Ground-state bootstrap of a soft mode with two components

On the whole of ℝ², with ħ = 1, H = ½(p_x² + p_y²) + V and
  V = 0.25(x² + y²) − 0.25(x² + y²)² − x²y² + 0.25(x² + y²)³ + 0.5x² − 2xy.
Bound the ground energy E₀ on both sides.

Bounds, including derived ones, are rounded outwards (lower ones down, upper ones up). Widths and growth factors come from the printed numbers, and keep two significant digits.

Expanded, V = 0.25x⁶ + 0.75x⁴y² + 0.75x²y⁴ + 0.25y⁶ − 0.25x⁴ − 1.5x²y² − 0.25y⁴ + 0.75x² − 2xy + 0.25y². The ground state is invariant under (x, y) → (−x, −y). The partial derivatives of V are
  V_x = 1.5x⁵ + 3x³y² + 1.5xy⁴ − x³ − 3xy² + 1.5x − 2y
  V_y = 1.5x⁴y + 3x²y³ + 1.5y⁵ − 3x²y − y³ − 2x + 0.5y
Stationarity, ⟨[H, O]⟩ = 0, gives
  O = xp_x: ⟨p_x²⟩ = 1.5⟨x⁶⟩ + 3⟨x⁴y²⟩ + 1.5⟨x²y⁴⟩ − ⟨x⁴⟩ − 3⟨x²y²⟩ + 1.5⟨x²⟩ − 2⟨xy⟩
  O = yp_y: ⟨p_y²⟩ = 1.5⟨x⁴y²⟩ + 3⟨x²y⁴⟩ + 1.5⟨y⁶⟩ − 3⟨x²y²⟩ − ⟨y⁴⟩ − 2⟨xy⟩ + 0.5⟨y²⟩
  O = xp_y − yp_x: −2⟨x³y⟩ + 2⟨xy³⟩ − 2⟨x²⟩ − ⟨xy⟩ + 2⟨y²⟩ = 0
So E₀ = ⟨ε⟩, with ε = x⁶ + 3x⁴y² + 3x²y⁴ + y⁶ − 0.75x⁴ − 4.5x²y² − 0.75y⁴ + 1.5x² − 4xy + 0.5y².

Every state has ⟨O†O⟩ ≥ 0, and the ground state also has ⟨O†[H, O]⟩ ≥ 0, as O cannot lower its energy. For O = ∂_x + W, with a polynomial W, these are ⟨P⟩ ≥ 0 and ⟨N⟩ ≥ 0, where
  P = xV_x + W² − W_x, N = ½V_xx − 2WV_x + 0.5|∇W|², and likewise in the other variables.

From below:
  O = ∂_x + 1.1x − 0.89y + 0.42x³ + 0.19x²y − 0.07xy² + 0.24y³: P₁ = 1.6764x⁶ + 0.1596x⁵y + 2.9773x⁴y² + 0.175x³y³ + 1.5961x²y⁴ − 0.0336xy⁵ + 0.0576y⁶ − 0.076x⁴ − 0.3296x³y − 3.4922x²y² + 0.6526xy³ − 0.4272y⁴ + 1.45x² − 4.338xy + 0.8621y² − 1.1
  O = ∂_y − 1.1x + 0.66y + 0.39x³ + 0.14x²y + 0.23xy² + 0.49y³: P₂ = 0.1521x⁶ + 0.1092x⁵y + 1.699x⁴y² + 0.4466x³y³ + 3.1901x²y⁴ + 0.2254xy⁵ + 1.7401y⁶ − 0.858x⁴ + 0.2068x³y − 3.3212x²y² − 0.7744xy³ − 0.3532y⁴ + 1.07x² − 3.912xy − 0.5344y² − 0.66
  ε − 0.497P₁ − 0.501P₂ = 0.0906271x⁶ − 0.1340304x⁵y + 0.6690829x⁴y² − 0.3107216x³y³ + 0.6084982x²y⁴ − 0.0962262xy⁵ + 0.0995827y⁶ − 0.28237x⁴ + 0.0602044x³y − 1.1004554x²y² + 0.0636322xy³ − 0.3607284y⁴ + 0.24328x² + 0.115898xy + 0.3392707y² + 0.87736
This equals 0.866 + Σ vᵀGv, where the positive pivots of G's Gaussian elimination show that it is a sum of squares:
  v = (xy, 1), G = [0.0115446, −0.010161; −0.010161, 0.01136], pivots ≈ 0.012, 0.0024
  v = (y³, xy², x²y, x³, y, x), G = [0.0995827, −0.0481131, 0.1916, −0.01868, −0.1803642, −0.01256; −0.0481131, 0.2252982, −0.1366808, 0.139, 0.0443761, −0.2127; 0.1916, −0.1366808, 0.3910829, −0.0670152, −0.3433, 0.0218; −0.01868, 0.139, −0.0670152, 0.0906271, 0.0083022, −0.141185; −0.1803642, 0.0443761, −0.3433, 0.0083022, 0.3392707, 0.06811; −0.01256, −0.2127, 0.0218, −0.141185, 0.06811, 0.24328], pivots ≈ 0.10, 0.20, 0.013, 0.0029, 8.7×10⁻⁴, 2.6×10⁻⁴
Hence E₀ ≥ 0.866.

Give weight 1 to x and y and weight 3 to each momentum. Both conditions, for all O up to a total weight, and stationarity, for products of two such O, form a semidefinite program in the moments. Its least and greatest ⟨H⟩ bound E₀, and its duals are checked exactly. The width between the bounds is relative to the zero-point energy, E₀ − min V ≈ 2.06.

constraints | free moments | lower | upper | width | seconds
⟨V⟩ with position moments only | 15 | −1.0960 | none | — | 0.02
weight 3, without ⟨O†[H, O]⟩ ≥ 0 | 14 | 0.878 | none | — | 0.03
weight 3 (12 operators) | 19 | 0.878 | 1.55 | 0.33 | 0.06
weight 4 (21 operators) | 34 | 0.919 | 1.045 | 0.061 | 0.1
weight 5 (33 operators) | 52 | 0.9624 | 0.986 | 0.011 | 0.3
weight 6 (51 operators) | 70 | 0.96474 | 0.96541 | 3.3×10⁻⁴ | 1
weight 7 (75 operators) | 97 | 0.96488856 | 0.9648903 | 8.4×10⁻⁷ | 3
weight 8 (105 operators) | 130 | 0.96488903 | 0.96488906 | 1.5×10⁻⁸ | 12

Trial states give E₀ ≤ 1.14 (Hartree product) and E₀ ≤ 0.96488905 (44 oscillator states a variable). The bootstrap's upper bound passes the first at weight 4.

With constraints left out at weight 6, each bound's distance from the opposite end of the best interval, [0.96488903, 0.96488905], grows by the factor in brackets:

restriction | lower | upper
momenta appear in no product | 0.952 (×86) | 1.47 (×970)
no O above weight 3 mixes variables | 0.952 (×86) | 1.12 (×300)
⟨O†O⟩ only without momenta | 0.935 (×200) | 1.063 (×190)
⟨O†[H, O]⟩ ≥ 0 only to weight 5, stationarity kept | 0.96456 (×2.2) | 0.96573 (×1.6)
no O of weight 6 acts on y | 0.9629 (×13) | 0.977 (×23)

The same constraints bound other means. The further columns are uncertified.

mean of | certified at weight 6 | a loose optimum at weight 3, without ⟨O†[H, O]⟩ ≥ 0 | Hartree product state
x² | [0.38035, 0.38099] | 0.3707 | 0.31
y² | [0.44965, 0.45058] | 0.42 | 0.37
xy | [0.17534, 0.17620] | 0.14 | 0 within 10⁻⁴
x⁴ | [0.36086, 0.36168] | 0.3910 | 0.26
p_x² | [0.8663, 0.8675] | 0.79 | 0.82

The loose optimum has ⟨x⁴⟩/⟨x²⟩² = 2.85, while the true ratio is in [2.486, 2.501]. O = 0.95x + y − 0.08x³ − 0.09x²y − 0.2xy² has zero mean, ⟨O[H, O]⟩ ≤ 0.7098 and ⟨O²⟩ ≥ 0.8806, so E₁ − E₀ ≤ 0.807 (diagonalization gives 0.791). The variance of y is at least 0.449, so the dipole sum rule makes its polarizability at least 4 × 0.449² ≥ 0.806.